Stretching zero-point energy of formyl isocyanate

Consider the 5 bonds of formyl isocyanate (SMILES O=C=NC=O), with the dihedral O–C–N–C near 0°, leaving out all other motion: 1 is C–O (1.199 Å, a = 2.25 Å⁻¹); 2 is C–N (1.404 Å, a = 2.13 Å⁻¹); 3 is C–N (1.221 Å, a = 2.17 Å⁻¹); 4 is C–O (1.162 Å, a = 2.32 Å⁻¹); 5 is C–H (1.109 Å, a = 1.95 Å⁻¹). With Δrᵢ a bond's extension and aᵢ its Morse parameter, let xᵢ = aᵢΔrᵢ ∈ ℝ, pᵢ = −i∂/∂xᵢ and yᵢ = 1 − exp(−xᵢ). Wilson's kinetic matrix and B3LYP/def2-SVP force constants, rounded and without couplings under 0.4%, give symmetric matrices g and f. In cm⁻¹, H = p·gp + y·fy, with

p·gp = 12.4p₁² + 11.8p₂² + 12.3p₃² + 13.2p₄² + 68.9p₅² − 7.7p₁p₂ − 6.9p₁p₅ − 7.9p₂p₃ − 4.2p₂p₅ − 14p₃p₄,
y·fy = 70800y₁² + 30900y₂² + 76500y₃² + 79900y₄² + 33900y₅² + 16000y₁y₂ − 2800y₁y₃ + 2600y₁y₄ + 4800y₁y₅ + 3300y₂y₃ − 4300y₂y₄ + 3000y₂y₅ + 11000y₃y₄.

Bound its lowest eigenvalue E. All claims are about this model, not about experiment.

Bounds, including any figure marked "at least", are rounded outwards (lower ones down, upper ones up); within lower bounds, ε and d·η/2 are rounded up, and the bonds' energies down. The percentages below come from the printed numbers.

Uncoupled, each bond would be a Morse oscillator with energy √(gᵢᵢfᵢᵢ) − gᵢᵢ/4, in all 933.874 + 600.888 + 966.951 + 1023.676 + 1511.078 = 5036.467. Since |2gᵢⱼpᵢpⱼ| ≤ ε(gᵢᵢpᵢ² + gⱼⱼpⱼ²) for ε = |gᵢⱼ|/√(gᵢᵢgⱼⱼ), and likewise for f, paying for the cross terms leaves the shares (0.562, 0.279, 0.122, 0.45, 0.807) of the gᵢᵢ and (0.741, 0.703, 0.875, 0.867, 0.904) of the fᵢᵢ. So E ≥ 602.9 + 266.6 + 316.55 + 639.98 + 1291.45 = 3117.48, and with one quantum in bond 2 the next level is at least 3645.74.

Completing a square with any vector field F(x) gives p·gp ≥ div F − F·g⁻¹F. Take F = N(y − η) for a matrix N with diagonal d, so that div F = Σdᵢ(1 − yᵢ), and put η = f⁻¹d/2. What remains is a quadratic form, and

E ≥ tr N − d·η/2 whenever f − Nᵀg⁻¹N ⪰ 0.

For N = diag(746.7, 333.3, 486.1, 655, 1425.3) that matrix has the pivots 18400, 17900, 36900, 11200, 1.59, and E ≥ 3646.4 − 18.79. The choice N = √(gf) makes the matrix vanish. Its trace is half the sum of the harmonic frequencies 948.3, 1504.7, 1832.5, 2399.2, 3052.8, which before their rounding is at least 4868.79. It has d = (913.57, 553.28, 903.86, 973.97, 1524.12) and η = (0.00495, 0.00673, 0.00543, 0.00582, 0.0218), whose unrounded values give d·η/2 ≤ 26.06.

From above, take the product of exp(−bᵢ(1 − mᵢ)xᵢ + bᵢyᵢ), with b = (75.56, 51.17, 78.86, 77.8, 22.18) and means ⟨y⟩ = m = (0.00503, 0.00752, 0.00583, 0.00615, 0.0219). Its energy is 2505.60 (kinetic) + 2505.82 (variances) + 27.39 (m·fm). Ritz's method multiplies it by polynomials in y. Each distance below is to the best opposite bound, 4842.73 or 4843.33, relative to the anharmonic correction 26.06.

method | bound | distance | time
N diagonal | ≥ 3627.61 | 4670% | 20 ms
N on bonds that meet (15 entries) | ≥ 4713.4 | 499% | 30 ms
N full (25 entries) | ≥ 4842.73 | 2.3% | 10 ms
degree 0 (1 function) | ≤ 5038.9 | 753% | 30 ms
degree 2 (21 functions) | ≤ 4863.4 | 79% | 30 ms
degree 4 (126 functions) | ≤ 4845.6 | 11% | 40 ms
degree 6 (462 functions) | ≤ 4843.61 | 3.4% | 50 ms
degree 8 (1287 functions) | ≤ 4843.37 | 2.5% | 90 ms
degree 12 (6188 functions) | ≤ 4843.33 | 2.3% | 300 ms

Temple's inequality cannot start, since 3645.74 is 1200 below the trial energy. So 4842.73 ≤ E ≤ 4843.33 for formyl isocyanate, and the uncoupled value is too high by at least 190.

Forcing some entries of N to zero, and maximizing its trace again, shows what the 5 kinds of pair with the largest |NᵢⱼNⱼᵢ| are worth; the loss is the fall in the lower bound. Couplings are relative to the geometric mean of the diagonal, and the correlation of the y's is the Ritz state's.

pairs | bonds | in g | in f | correlation | loss
(3,4) | C–N, C–O | −0.549 | 0.070 | −0.337 | 490
(2,3) | C–N, C–N | −0.328 | 0.034 | −0.204 | 200
(2,4) | C–N, C–O | 0 | −0.043 | −0.003 | 58
(1,2) | C–O, C–N | −0.318 | 0.171 | −0.246 | 110
(1,5) | C–O, C–H | −0.118 | 0.049 | −0.077 | 73

For other masses, recalculate the full N, and the Ritz value at degree 12 with b and m adapted to the new g. A deuteron on bond 5 makes g₅₅ = 37.12 and 4438.02 ≤ E ≤ 4438.63.

Gaps and ratios use the printed bounds unless stated. Intermediate decimals and uncertified values are each rounded from full precision. The final lower bound is that of the full N, kept to eight decimals.